Searching for the best lower bound from a fixed number of operators: 6 electrons in 5 orbitals of 1,2,4-triazole with its C3–H7 bond stretched to 2.30 Å

1,2,4-triazole (C₂H₃N₃, SMILES c1nc[nH]n1, with its heavy atoms numbered from the left), with its C3–H7 bond stretched from 1.07 to 2.30 Å. Bond lengths in Å: N2–C3 1.31; C3–N4 1.35. We keep 6 electrons in 5 atom-centred combinations of RHF/6-31G orbitals, and freeze the other 30. They are 1 = p(C3), 2 = p(N4), 3 = sp(C3→H7), 4 = s(H7), 5 = p(N2).

Let a_p and b_p remove an up and a down electron from orbital p, and E_pq = a_p†a_q + b_p†b_q. Then H = Σ h_pq E_pq + ½ Σ (pq|rs) (E_pq E_rs − δ_qr E_ps) is defined by these rounded integrals, with h_pq = h_qp and (pq|rs) = (qp|rs) = (rs|pq). Any others are set to zero. That can drop small repulsion integrals, apart from their mean field, which we add to h. With that and the rounding, this H is only a model of the active space. Energies are in millihartree.
h11 = −2136, h22 = −2047, h33 = −2205, h44 = −1489, h55 = −1848, h12 = −152, h15 = −139, h25 = −10, h34 = −54
(11|11) = 588, (11|22) = 329, (11|33) = 537, (11|44) = 225, (11|55) = 329, (22|22) = 669, (22|33) = 295, (22|44) = 168, (22|55) = 241, (33|33) = 677, (33|44) = 289, (33|55) = 288, (44|44) = 616, (44|55) = 168, (55|55) = 628
(12|12) = 4, (13|13) = 59, (15|15) = 5, (23|23) = 2, (25|25) = 4, (34|34) = 6, (35|35) = 2
(11|15) = −8, (11|25) = 10, (11|34) = −14, (22|12) = −2, (22|15) = −8, (22|25) = 24, (22|34) = −8, (33|12) = −5, (33|15) = −12, (33|25) = 10, (33|34) = −9, (44|15) = −2, (44|25) = 4, (44|34) = −9, (55|12) = −7, (55|15) = −6, (55|25) = 17, (55|34) = −10
(13|23) = −4, (13|35) = −5, (15|25) = −2

E₀ is the lowest energy of this finite-basis H for 6 electrons with total spin 0. ⟨H⟩ is linear in the moments γ_pq = ⟨E_pq⟩ and Γ(pq|rs) = ⟨E_pq E_rs⟩ − δ_qr γ_ps, the spin-free one- and two-electron reduced density matrices (RDMs). As H is real, we can take the state to be real, with γ_pq = γ_qp and Γ(pq|rs) = Γ(rs|pq) = Γ(qp|sr). Minimizing ⟨H⟩ over all values of the moments that meet a chosen set of necessary conditions is a semidefinite program, and gives a lower bound (the variational 2-RDM method, or bootstrap).

Our operators are the excitations E_pq, the triplet excitations M_pq = √6 b_p†a_q, the singlet pairs S_pq = b_q a_p + b_p a_q, the triplet pairs T_pq = √6 a_q a_p, the hole pairs S† and T†, and c_p = √2 a_p and c†. The square roots only clear fractions. Averaging a state over all directions of its spin leaves γ and Γ unchanged, so we always do so, for trial states too. Then γ and Γ determine the averages of our operators' products. Normal ordering gives
⟨E_pq†E_rs⟩ = δ_pr γ_qs + Γ(qp|rs)
⟨M_pq†M_rs⟩ = 3δ_pr γ_qs − Γ(qp|rs) − 2Γ(qs|rp)

The N-representability conditions that we impose are:
- Sum rules, two for the number of electrons and one for the total spin: Σ γ_pp = 6, Σ_r Γ(pq|rr) = 5γ_pq and Σ_r Γ(pr|rq) = −γ_pq.
- Box bounds: 0 ≤ γ_pp ≤ 2, 0 ≤ Γ(pp|qq) ≤ 4, and any other γ is within ±1 and Γ within ±2.
- ⟨A†A⟩ ≥ 0 for each single operator A above.
- The square O†O has ⟨O†O⟩ ≥ 0 for every real combination O of the operators in a chosen basis, so that their moment matrix ⟨A†B⟩ is positive semidefinite. It has a block for each type of operator, and the constant 1 counts as type E. Complete blocks give the P (S, T), Q (S†, T†) and G (E, M) conditions.

This H is small enough to diagonalize, so we do that first. To make a trial state, we take the main kets of the exact lowest state, and optimize and round their amplitudes. This trial state, which we don't normalize, gives an upper bound. In its kets, pq creates the singlet pair a_p†b_q† + a_q†b_p†, and pp creates a_p†b_p†.
ψ = 50|22 34 55⟩ + 49|15 22 34⟩ + 31|12 34 55⟩ + 31|22 33 55⟩ − 25|11 25 34⟩ + 24|15 22 33⟩ + 22|11 22 34⟩ + 19|15 22 44⟩ + 17|12 33 55⟩ + 17|22 44 55⟩ + 13|12 44 55⟩ − 12|11 25 44⟩ − 11|11 25 33⟩ + 11|11 34 55⟩ + 10|11 22 33⟩ + 10|11 22 44⟩ + 5|11 33 55⟩ + 5|11 44 55⟩ + 5|13 22 45⟩
Its energy is U ≈ −7724.470, and its correlation energy, counted from the determinant of its most occupied natural orbitals, is 86. The orbitals hold 0.93, 1.68, 1.05, 0.95 and 1.39 electrons. By the gap we mean U minus the lower bound, and by a gain or loss a rise or fall of the lower bound. We also solve with complete blocks beforehand, and use that bound and E₀ to judge our progress and decide when to stop.

We start with these operators in the basis:
Complete blocks: S, S†, T†
The bound is then −7778.3.

We may add 12 operators, and want the smallest gap. We first choose them greedily. At each step we look for single operators or small groups that would rule out the current minimizer, and shortlist them, mainly by cheap estimates that use ψ. We try each candidate by solving again, and keep the one that raises the bound most per operator. Those that we show or work through are picked afterwards: the winner, and a sample that favours large gains and violations. Choices are made before rounding, and ties or very near ties are broken arbitrarily. Gains, losses and computed bounds follow from the rounded gaps, so a very small gain or loss shows as zero. Moments, matrix entries, weights and other diagnostics are each rounded from unrounded values, so they can disagree in the last digits, or show as zero when small. Numbers are computed in floating point unless they are called proved. Proved bounds are rounded outwards, and the windows between them come from the printed numbers, as do percentages. By the minimizer we mean the optimal moments, taken near their analytic centre if they aren't unique.

The dual solution is a certificate: it writes ⟨H⟩ as the bound plus nonnegative terms, such as weighted squares. A term's slack is its value in ψ, so the slacks add up to the gap and show where the bound, or ψ, falls short. In a tight certificate, an operator's square can therefore have a large weight only if the operator nearly annihilates ψ. A certificate's split into squares isn't unique, so squares that we quote in different places can come from different splits. If a square averages to −v at the minimizer, forcing it up to zero should raise the bound by about kv²/2, where k is its stiffness. A new operator often gains more than that, since it allows other squares too. One extra solve gives the stiffness of every square: 1/k = gᵀ(∇²Φ)⁻¹g, where g is the gradient of that average with respect to the independent moments, and Φ = −μ Σ log det is the interior-point solver's barrier, summed over the blocks and scalar inequalities, at the central path's point with μ = gap/200.

Step 1. The gap is 53.8. We try 17 candidates, and show 7.
Slack in each block or other part of the certificate, leaving out any that rounds to zero: S 6, S† 18, T† 30.
Terms with most slack, taking at most one from each block: the square of T13† − 0.85 T45† + 0.5 T14† − 0.5 T35† + … with weight 26 has 19; the square of S13† + 0.48 S45† + 0.46 S35† + 0.36 S24† + … with weight 58 has 9.
(a) The minimizer has Γ(11|44) = 1.42 (0.91 in ψ), γ11 = 0.97, γ44 = 0.95, Γ(11|11) = 0.27, Γ(11|34) = 0.75, Γ(34|43) = 0.81, Γ(34|44) = 0.32 and Γ(44|44) = 0.13. For O = E11 − E44 − 0.2 E34,
⟨O†O⟩ = [γ11 + Γ(11|11)] + [γ44 + Γ(44|44)] + 0.04[γ44 + Γ(34|43)] − 2Γ(11|44) − 0.4Γ(11|34) + 0.4Γ(34|44) = 1.24 + 1.08 + 0.07 − 2.84 − 0.30 + 0.13 = −0.62, against 0.46 in ψ.
Adding E11, E34 and E44 would give the enlarged matrix the lowest eigenvalue −0.31, whose eigenvector's square has stiffness 280, which suggests a gain of 13. They gain 14.6.
(b) The minimizer has Γ(11|15) = 0.30, Γ(15|44) = 0.72 and Γ(15|51) = 0.21. For O = E44 − 0.8 E11 − 0.3 E51,
⟨O†O⟩ = [γ44 + Γ(44|44)] + 0.64[γ11 + Γ(11|11)] + 0.09[γ11 + Γ(15|51)] − 1.6Γ(11|44) − 0.6Γ(15|44) + 0.48Γ(11|15) = 1.08 + 0.79 + 0.11 − 2.27 − 0.43 + 0.14 = −0.58, against 0.26 in ψ.
Adding E11, E44 and E51 would give eigenvalue −0.34 and stiffness 320, so we expect 18. They gain 20.4.
Gains from other candidates: E11 and E44 → 10.7; E33 and E55 → 4.8; M13, M23 and M53 → 0.6; M14 and M24 → 0.2; M14 and M54 → 0.2.
We keep E11, E44 and E51. The new certificate has E11 in the square of E44 − 0.76 E11 − 0.36 E51, with weight 64.

Step 2. The gap is 33.4. We try 22 candidates, and show 11.
Terms with most slack: the square of E44 − 0.76 E11 − 0.36 E51 with weight 64 has 14; the square of S13 − 0.63 S35 − 0.45 S23 − 0.09 S45 + … with weight 89 has 3.3.
(a) The minimizer has Γ(11|44) = 1.12 (0.91 in ψ) and Γ(11|34) = 0.88 (0.71 in ψ; coefficient −28 in ⟨H⟩, counting every term with this moment). For A = E44, B = E11, C = E34 and D = E51,
⟨A†A⟩ = γ44 + Γ(44|44) = 1.08
⟨A†B⟩ = Γ(11|44) = 1.120, ⟨B†B⟩ = γ11 + Γ(11|11) = 1.32
⟨A†C⟩ = Γ(34|44) = 0.35, ⟨B†C⟩ = Γ(11|34) = 0.88, ⟨C†C⟩ = γ44 + Γ(34|43) = 1.72
⟨A†D⟩ = Γ(15|44) = 0.64, ⟨B†D⟩ = Γ(11|15) = 0.33, ⟨C†D⟩ = Γ(15|34) = 0.52, ⟨D†D⟩ = γ11 + Γ(15|51) = 1.10
So O = A − 0.9B + 0.4C − 0.4D has ⟨O†O⟩ = −0.21, against 0.16 in ψ.
Adding E34 would give eigenvalue −0.10 and stiffness 2700, so we expect 14. It gains 10.2.
(b) The minimizer has γ44 = 0.924 (0.950 in ψ), Γ(34|44) = 0.348 (0.329 in ψ; coefficient −18 in ⟨H⟩), Γ(33|44) = 0.797, Γ(34|43) = 0.80 and Γ(44|44) = 0.15. For O = M34 + 0.4 M44,
⟨O†O⟩ = [3γ44 − 2Γ(33|44) − Γ(34|43)] + 0.16[3γ44 − 3Γ(44|44)] − 2.4Γ(34|44) = 0.378 + 0.372 − 0.835 = −0.085, against 0.012 in ψ.
Adding M34 and M44 would give eigenvalue −0.076 and stiffness 570, so we expect 1.6. They gain 2.6.
(c) The minimizer has Γ(34|34) = 0.215 (0.17 in ψ; coefficient 6 in ⟨H⟩) and γ33 = 1.08. For O = M34 + 0.7 M43,
⟨O†O⟩ = [3γ44 − 2Γ(33|44) − Γ(34|43)] + 0.49[3γ33 − 2Γ(33|44) − Γ(34|43)] − 4.2Γ(34|34) = 0.378 + 0.415 − 0.903 = −0.110, against 0.028 in ψ.
Adding M34 and M43 would give eigenvalue −0.077 and stiffness 390, so we expect 1.2. They gain 2.2.
Gains from other candidates: the constant → 4.6; E15 → 3.7; E33, E34 and E55 → 11.2; E43 → 2.8; E55 → 3.7; M15 and M55 → 1.0; M33 and M43 → 2.5; M33 and M44 → 2.1.
We keep E34, which moves an electron from s(H7) to sp(C3→H7).

Step 3. The gap is 23.21. We try 23 candidates, and show 8.
Terms with most slack: the square of E44 − 0.83 E11 − 0.51 E51 + 0.29 E34 with weight 71 has 6; the square of S13 − 0.67 S35 − 0.45 S23 + 0.13 S14 + … with weight 76 has 3.1.
The off-diagonal moments that lower the minimizer's energy most, relative to ψ, are γ34 = 0.795 (0.763 in ψ; coefficient −108 in ⟨H⟩), Γ(34|55) = 1.21 (1.06 in ψ; coefficient −20 in ⟨H⟩), Γ(15|33) = 0.86 (0.81 in ψ; coefficient −24 in ⟨H⟩) and Γ(13|13) = −0.015 (0.000 in ψ; coefficient 59 in ⟨H⟩).
The minimizer has Γ(33|44) = 0.836 (0.815 in ψ), γ33 = 1.043 (1.050 in ψ), Γ(34|43) = 0.836 (0.810 in ψ; coefficient 6 in ⟨H⟩), Γ(33|33) = 0.23 and Γ(33|34) = 0.442. For O = M43 + 0.5 M33,
⟨O†O⟩ = [3γ33 − 2Γ(33|44) − Γ(34|43)] + 0.25[3γ33 − 3Γ(33|33)] − 3Γ(33|34) = 0.621 + 0.610 − 1.326 = −0.095, against 0.019 in ψ.
Adding M33 and M43 would give eigenvalue −0.082 and stiffness 570, so we expect 1.9. They gain 2.68.
Other candidates:
add | lowest eigenvector of the enlarged matrix | eigenvalue −v | eigenvector's square in ψ | k | kv²/2 | gain
E13, E14 | 0.8 E14 − 0.7 E13 | −0.017 | 0.13 | 360 | 0.05 | 0.11
E15 | 0.7 E11 − 0.7 E44 + 0.3 E51 − 0.2 E15 + … | −0.017 | 0.050 | 7800 | 1.1 | 1.81
E15, E33, E43 | 0.6 E44 − 0.5 E33 − 0.4 E11 + 0.3 E15 + … | −0.15 | 0.048 | 590 | 6.6 | 13.08
E21 | 0.6 E44 − 0.6 E21 − 0.4 E11 + 0.1 E34 + … | −0.076 | 0.028 | 1100 | 3.2 | 3.45
E21, E22, E33 | 0.6 E21 + 0.5 E33 − 0.4 E44 + 0.3 E11 + … | −0.16 | 0.059 | 260 | 3.3 | 3.92
E43 | 0.8 E44 − 0.5 E11 − 0.3 E51 − 0.2 E43 + … | −0.056 | 0.031 | 3200 | 5.0 | 2.60
M34, M44 | 0.9 M34 + 0.4 M44 | −0.081 | 0.011 | 670 | 2.2 | 2.99
We keep E15, E33 and E43. The new certificate has E43 in the square of E44 − 0.69 E33 + 0.46 E34 − 0.33 E43 + …, with weight 117, and its cross terms with E43 supply −76 of the coefficient −108 of γ34 in ⟨H⟩.

Step 4. The gap is 10.13. We try 13 candidates, and show 8.
Terms with most slack: the square of E44 − 0.69 E33 + 0.46 E34 − 0.33 E43 + … with weight 117 has 2.4; the square of S13 − 0.53 S35 − 0.46 S23 + 0.06 S14 + … with weight 49 has 1.9.
Off the diagonal, the energy is lowered most by Γ(13|31) = −0.58 (−0.53 in ψ; coefficient 59 in ⟨H⟩), Γ(11|34) = 0.78 (0.71 in ψ; coefficient −28 in ⟨H⟩) and Γ(13|13) = −0.016 (0.000 in ψ; coefficient 59 in ⟨H⟩).
The minimizer has Γ(35|54) = −0.47 (−0.54 in ψ; coefficient 0 in ⟨H⟩) and Γ(15|43) = 0.77 (0.64 in ψ; coefficient 0 in ⟨H⟩). For A = M55, B = M15 and C = M34,
⟨A†A⟩ = 3γ55 − 3Γ(55|55) = 1.621
⟨A†B⟩ = −3Γ(15|55) = −1.740, ⟨B†B⟩ = 3γ55 − 2Γ(11|55) − Γ(15|51) = 1.915
⟨A†C⟩ = −Γ(34|55) − 2Γ(35|54) = −0.056, ⟨B†C⟩ = −2Γ(13|45) − Γ(15|43) = −0.118, ⟨C†C⟩ = 3γ44 − 2Γ(33|44) − Γ(34|43) = 0.42
So O = A + 0.9B + 0.4C has ⟨O†O⟩ = −0.022, against 0.065 in ψ.
Adding M15, M34 and M55 would give eigenvalue −0.013 and stiffness 500, so we expect 0.04. They gain 0.06.
Other candidates:
add | eigenvector | −v | in ψ | k | kv²/2 | gain
E12 | 0.6 E44 − 0.6 E11 − 0.3 E33 + 0.2 E12 + … | −0.027 | 0.015 | 2400 | 0.87 | 0.83
E13, E14, E54 | 0.9 E54 + 0.4 E13 + 0.2 E14 | −0.0052 | 0.032 | 240 | <0.01 | 0.01
E21 | 0.7 E33 − 0.6 E21 − 0.3 E44 − 0.2 E34 + … | −0.014 | 0.0088 | 370 | 0.04 | 0.06
E22 | 0.8 E44 − 0.4 E11 − 0.3 E22 + 0.2 E34 + … | −0.018 | 0.0074 | 3300 | 0.53 | 0.52
E25 | 0.5 E25 − 0.5 E11 − 0.4 E51 + 0.4 E33 + … | −0.0094 | 0.015 | 1900 | 0.08 | 0.16
E52 | 0.7 E44 − 0.5 E11 − 0.3 E33 − 0.2 E52 + … | −0.013 | 0.013 | 5600 | 0.47 | 0.53
E55 | 0.5 E33 − 0.5 E55 + 0.4 E11 + 0.4 E51 + … | −0.041 | 0.019 | 830 | 0.70 | 0.59
We keep E12, which moves an electron from p(N4) to p(C3).

In tables, O combines the new operators, and perhaps some already in the basis, so that its square has a negative average at the minimizer.

Steps 5 to 8, showing only what we keep:
step | gap | add | O | ⟨O†O⟩ | in ψ | gain
5 | 9.30 | E55 | E51 − E55 + 0.9 E11 − 0.5 E15 + 0.2 E34 | −0.018 | 0.042 | 0.16
6 | 9.14 | E52 | E55 − 0.64 E33 − 0.5 E51 − 0.4 E44 + 0.3 E52 + 0.26 E15 | −0.0048 | 0.0083 | 0.51
7 | 8.63 | E25 | E25 + 0.8 E33 − 0.8 E44 + 0.6 E15 − 0.5 E34 + 0.35 E43 | −0.017 | 0.015 | 0.15
8 | 8.48 | 1 | E33 − 0.9 E25 + 0.9 E44 − 0.45 E15 + 0.1 E12 − 2 | −0.0092 | 0.0078 | 0.81

With 12 operators added, the bound is −7732.14 and the gap is 7.67.

Later choices can make earlier ones redundant, so we next try swaps. We take out each of the added operators in turn, try up to 20 likely others in its place, and list the best of them. For up to seven rounds we make the best swap, unless it gains very little. After the first round, a table may show only the best swap and a random sample of the others.

Swap 1. The gap is 7.67.
take out | gap without it | put in | gap then
1 | 8.48 | E22 | 7.67
E11 | 12.49 | E22 | 7.67
E12 | 8.02 | E21 | 7.46
E15 | 9.30 | E21 | 7.95
E25 | 8.51 | E21 | 7.84
E33 | 10.73 | E22 | 7.67
E34 | 11.44 | E21 | 10.10
E43 | 10.66 | E21 | 9.58
E44 | 9.90 | E22 | 7.67
E51 | 9.11 | E21 | 8.18
E52 | 8.37 | E21 | 7.67
E55 | 8.02 | E22 | 7.67
We swap E12 for E21.

Swap 2. The gap is 7.46.
Slack by part: single operators 0.3, E 1.2, S 2.5, S† 3.0, T† 0.5.
take out | gap without it | put in | gap then
1 | 8.42 | E22 | 7.46
E11 | 11.89 | E22 | 7.46
E15 | 9.29 | E12 | 7.95
E21 | 8.02 | E12 | 7.67
E25 | 8.76 | E12 | 7.84
E33 | 9.88 | E22 | 7.46
E34 | 11.24 | E12 | 10.10
E43 | 10.59 | E12 | 9.58
E44 | 9.60 | E22 | 7.46
E51 | 8.77 | E12 | 8.18
E52 | 7.95 | E12 | 7.67
E55 | 8.00 | E22 | 7.46
These swaps would gain very little, if anything, so we stop.

A greedy search favours the blocks that it has already opened. So for each block that lacks more than 5 operators at the start, we also try filling it first, and using the others only once it stops gaining. In both stages we undo any last steps that gain little per operator. These are the operators picked, with the gap after each:
Block E first: we end with the same operators as the greedy search.
Block M first: we find no operator or small group in it that is worth adding.
Block T first: we find no operator or small group in it that is worth adding.
We also try a beam search, with a tighter shortlist. It extends each basis by only its most promising candidates, and keeps the best four such bases of each size, counting those with equal gaps as one. It ends with the same operators as the greedy search.

We can also work downwards, by completing blocks and then repeatedly dropping the new operators that the certificate needs least, until few enough are left:
blocks completed | new operators | gap with them all | left after pruning | gap
E | 26 | 6.35 | 1, E11, E12, E15, E21, E22, E25, E33, E34, E43, E51, E55 | 7.67
all | 71 | 3.82 | 1, E11, E15, E21, E22, E25, E33, E34, E43, E51, E55, M15 | 7.95
We also try completing block M, but even that doesn't beat the greedy choice, so we don't prune it.

The best choice that we kept is the constant, E11, E15, E21, E25, E33, E34, E43, E44, E51, E52 and E55, with a gap of 7.46 against the greedy 7.67. It has 11 operators in common with the greedy choice.

Completing every block, which gives all of P, Q and G, would leave a gap of 3.82. Adding the T1 and T2 conditions as well, ⟨O†O + OO†⟩ ≥ 0 for every cubic O, would leave 1.074.

The sum-of-squares certificate for the conditions that we chose, rounded to rational numbers and verified in exact arithmetic, proves E₀ ≥ −7731.93. These are some of its main squares:
weight | operator | slack
221 | E44 + 0.3 E34 − 0.28 E25 − 1.12 + … | 0.5
80 | E33 − 0.92 E25 + 0.9 E11 − 2.22 + … | 0.6
60 | E55 + 0.81 E21 − 0.78 E51 − 1.54 + … | 0.1
53 | S12† + 0.56 S25† + 0.52 S11† + 0.16 S15† + … | 0.1
34 | S11† + 0.68 S15† − 0.67 S25† + 0.21 S33† + … | 0.4
17 | S11 − 0.97 S15 − 0.9 S12 + 0.53 S25 + … | 0.7
The operator E21 − 0.7 E51 puts an electron into the combination of orbitals φ2 − 0.7φ5 (where φ_p is orbital p), which already holds 1.98 electrons. So its square averages to only 0.026 in ψ, against 0.50 for E21 alone.
The operator S12† + 1.3 S25† puts an electron into the bonding combination of p(C3) and p(N2), φ1 + 1.3φ5, which already holds 1.97 electrons. So its square averages to only 0.0028 in ψ, against 0.36 for S12† alone.
The operator S11† + 1.3 S15† puts an electron into the bonding combination of p(C3) and p(N2), φ1 + 1.3φ5, which already holds 1.97 electrons. So its square averages to only 0.043 in ψ, against 1.0 for S11† alone.

With the trial state, we have proved −7731.93 ≤ E₀ ≤ −7724.46, a window of 7.47, or 8.7% of ψ's correlation energy. Our earlier diagonalization gave E₀ ≈ −7725.51, so the lower bound is off by 6.42 and the upper by 1.05.